Lehmann's bounds on four ³E levels of H₅³⁺ (square pyramid, R = 2 bohr)

Two electrons move in the continuum around fixed nuclei: H(1) is the apex of a square pyramid with every edge R, and H(2), H(3), H(4) and H(5) go round its base, where R = 2. In atomic units Ĥ = h₁ + h₂ + 1/r₁₂, with h = −∇²/2 − 1/r_H(1) − 1/r_H(2) − 1/r_H(3) − 1/r_H(4) − 1/r_H(5). Energies omit the nuclear repulsion, 8·1/2 + 2·1/2.828 ≈ 4.707. The point group is C4v, with H(1) at (0, 0, 1.13) and H(2) at (1.41, 0, −0.28) and the others placed by symmetry. In the sector ³E (transforming like x), the levels are E₀ ≤ E₁ ≤ …, with each multiplet counted once. Enclose the lowest few together.

Energy bounds are rounded outwards (lower ones and ρ down, upper ones up), and certified gaps are rounded up. Heights above E₀ and their percentages come from the printed bounds.

The states of h below −0.57 are counted by the eigenvalues above 1 of its Birman–Schwinger kernel. Expanding that in 1425 Sturmians, with a bound on the rest, shows that eigenvalue number 30 is at most 0.96, so there are only 29: 9×a₁ + 7×e + 3×b₁ + 3×b₂. Gaussian orbitals |i⟩ approximate those, and 2×a₁ + b₁ + e + b₂ more allow for correlation. Bounds on their residuals prove h ≥ Σ eᵢ|i⟩⟨i| − 0.57(1 − P), where P projects on all 35. These are the main ones used below, with their radius about the centre of charge, their mean inverse distance from each kind of centre (which shows where they sit) and their e:

orbital | √⟨r²⟩ | ⟨1/r_H(1)⟩ | ⟨1/r_H(2)⟩ | e
1a₁ | 1.40 | 0.82 | 0.67 | −2.8119
1e | 1.82 | 0.52 | 0.67 | −2.1204
2a₁ | 1.81 | 1.00 | 0.53 | −1.9694
1b₁ | 2.17 | 0.44 | 0.65 | −1.5646
2e | 2.7 | 0.48 | 0.41 | −1.2105
3e | 3.7 | 0.31 | 0.35 | −1.0368
4e | 3.6 | 0.31 | 0.35 | −0.8224
5e | 4.0 | 0.30 | 0.29 | −0.7575

Without repulsion a configuration has its bare energy, the sum of its e. A state with an electron outside P is only known to lie above −2.8119 − 0.57 = −3.3819, a ceiling on every bound from these orbitals. Bazley's projection restores part of the repulsion: by Cauchy–Schwarz, 1/r₁₂ is at least the operator that is (Q r₁₂ Q)⁻¹ on a set Q of configurations and 0 elsewhere, so that replacement lowers every level.

Alone in Q, a configuration is lifted by 1/⟨r₁₂⟩, which is less than its true ⟨1/r₁₂⟩, while the others stay at their bare energies. The lowest few are:

sector | configuration | bare | ⟨r₁₂⟩ | bare + 1/⟨r₁₂⟩ | ⟨1/r₁₂⟩
³E | 1a₁ 1e | −2.8119 − 2.1204 = −4.9323 | 2.454 | −4.52 | 0.461
³E | 1e 2a₁ | −2.1204 − 1.9694 = −4.0898 | 2.490 | −3.69 | 0.458
³E | 1a₁ 2e | −2.8119 − 1.2105 = −4.0224 | 2.843 | −3.67 | 0.408
³E | 1a₁ 3e | −2.8119 − 1.0368 = −3.8487 | 3.726 | −3.58 | 0.317
³E | 1e 1b₁ | −2.1204 − 1.5646 = −3.6850 | 2.938 | −3.34 | 0.392
³E | 1a₁ 4e | −2.8119 − 0.8224 = −3.6343 | 3.616 | −3.36 | 0.325
³E | 1a₁ 5e | −2.8119 − 0.7575 = −3.5694 | 3.980 | −3.32 | 0.291

That projection supplies a ρ ≤ Eₙ. Take the lowest n Ritz functions ψ of K correlated Gaussians, with upper bounds λ and residuals r = (Ĥ − λ)ψ. If their matrix of (Ĥ − x)(Ĥ − ρ) has k negative eigenvalues, then at least k levels lie between x and ρ, so Eₙ₋ₖ > x. That is Lehmann's bound. Even with half its kinetic energy, h is certified to stay above −3.4. So with T the electrons' kinetic energy and any s > 0, Ĥ + c ≥ (T + s)/2 for c = 6.8 + s/2. Dividing the product by Ĥ + c gives a weighted bound, in which (ρ + c)μ takes the place of ‖r‖² when x is near λ, for a certified μ ≥ 2⟨r|(T + s)⁻¹|r⟩. For comparison, "one by one" estimates the gap from applying that to single functions from the top down, each taking as its ρ the better of the result for the level above and Bazley's bound on it.

³E has 11·8 (a₁⊗e) + 8·4 (e⊗b₁) + 8·4 (e⊗b₂) = 152 configurations. With Q made from the lowest orbitals:

orbitals | size of Q | E₀ ≥ | E₁ ≥ | E₂ ≥ | E₃ ≥ | E₄ ≥
3 | 1 | −4.5248 | −4.0898 | −4.0224 | −3.8487 | −3.6850
4 | 2 | −4.5245 | −4.0224 | −3.8487 | −3.6874 | −3.6850
5 | 3 | −4.5214 | −4.0224 | −3.8487 | −3.6874 | −3.6343
7 | 5 | −4.5107 | −4.0224 | −3.8487 | −3.6872 | −3.6343
12 | 18 | −4.5050 | −3.6792 | −3.6640 | −3.6343 | −3.5739
17 | 36 | −4.5027 | −3.6742 | −3.6632 | −3.5716 | −3.5694
29 | 105 | −4.5007 | −3.6690 | −3.6544 | −3.5651 | ceiling
31 | 119 | −4.4981 | −3.6690 | −3.6542 | −3.5636 | ceiling
35 | 152 | −4.4966 | −3.6646 | −3.6497 | −3.5620 | ceiling

Take n = 4, ρ = −3.382, s = 1 and c = 7.3. In brackets is each Ritz value's gap to its weighted lower bound, with both rounded outwards:

K | λ₀ | λ₁ | λ₂ | λ₃ | seconds
4 | −4.368 (1.872) | −3.506 (2.554) | −3.486 (2.247) | −3.444 (1.502) | 0.4
8 | −4.443 (1.332) | −3.602 (1.559) | −3.559 (1.178) | −3.470 (1.132) | 1
16 | −4.470 (0.141) | −3.618 (0.976) | −3.600 (0.896) | −3.519 (0.868) | 2.2
32 | −4.480 (0.054) | −3.642 (0.401) | −3.624 (0.354) | −3.542 (0.391) | 5.2
64 | −4.486 (0.012) | −3.651 (0.090) | −3.636 (0.085) | −3.550 (0.119) | 14
128 | −4.4872 (0.0027) | −3.652 (0.018) | −3.638 (0.022) | −3.5522 (0.0244) | 56

At K = 128, the certified gaps compare with the estimates from the matrix's diagonal alone:

level | ‖r‖²/(ρ − λ) | unweighted gap | μ(ρ + c)/(ρ − λ) | weighted gap | one by one
E₀ | 0.140/1.1052 ≈ 0.13 | 0.15 | 0.000737·3.918/1.1052 ≈ 0.0026 | 0.0027 | 0.0033
E₁ | 0.159/0.270 ≈ 0.59 | 0.67 | 0.00118·3.918/0.270 ≈ 0.017 | 0.018 | 1.9
E₂ | 0.128/0.256 ≈ 0.50 | 0.57 | 0.00135·3.918/0.256 ≈ 0.021 | 0.022 | 0.066
E₃ | 0.111/0.1702 ≈ 0.65 | 0.50 | 0.00106·3.918/0.1702 ≈ 0.024 | 0.0244 | 0.024

level | leading configurations (uncertified) | best enclosure | height above E₀
E₀ | 1a₁ 1e 98% | [−4.4899, −4.4872] | —
E₁ | 1e 2a₁ 78%, 1a₁ 2e 19% | [−3.6646, −3.652] (Bazley's) | [0.8226, 0.8379] (±0.92%)
E₂ | 1a₁ 2e 75%, 1e 2a₁ 20% | [−3.6497, −3.638] (Bazley's) | [0.8375, 0.8519] (±0.85%)
E₃ | 1a₁ 3e 94% | [−3.5620, −3.5522] (Bazley's) | [0.9252, 0.9377] (±0.67%)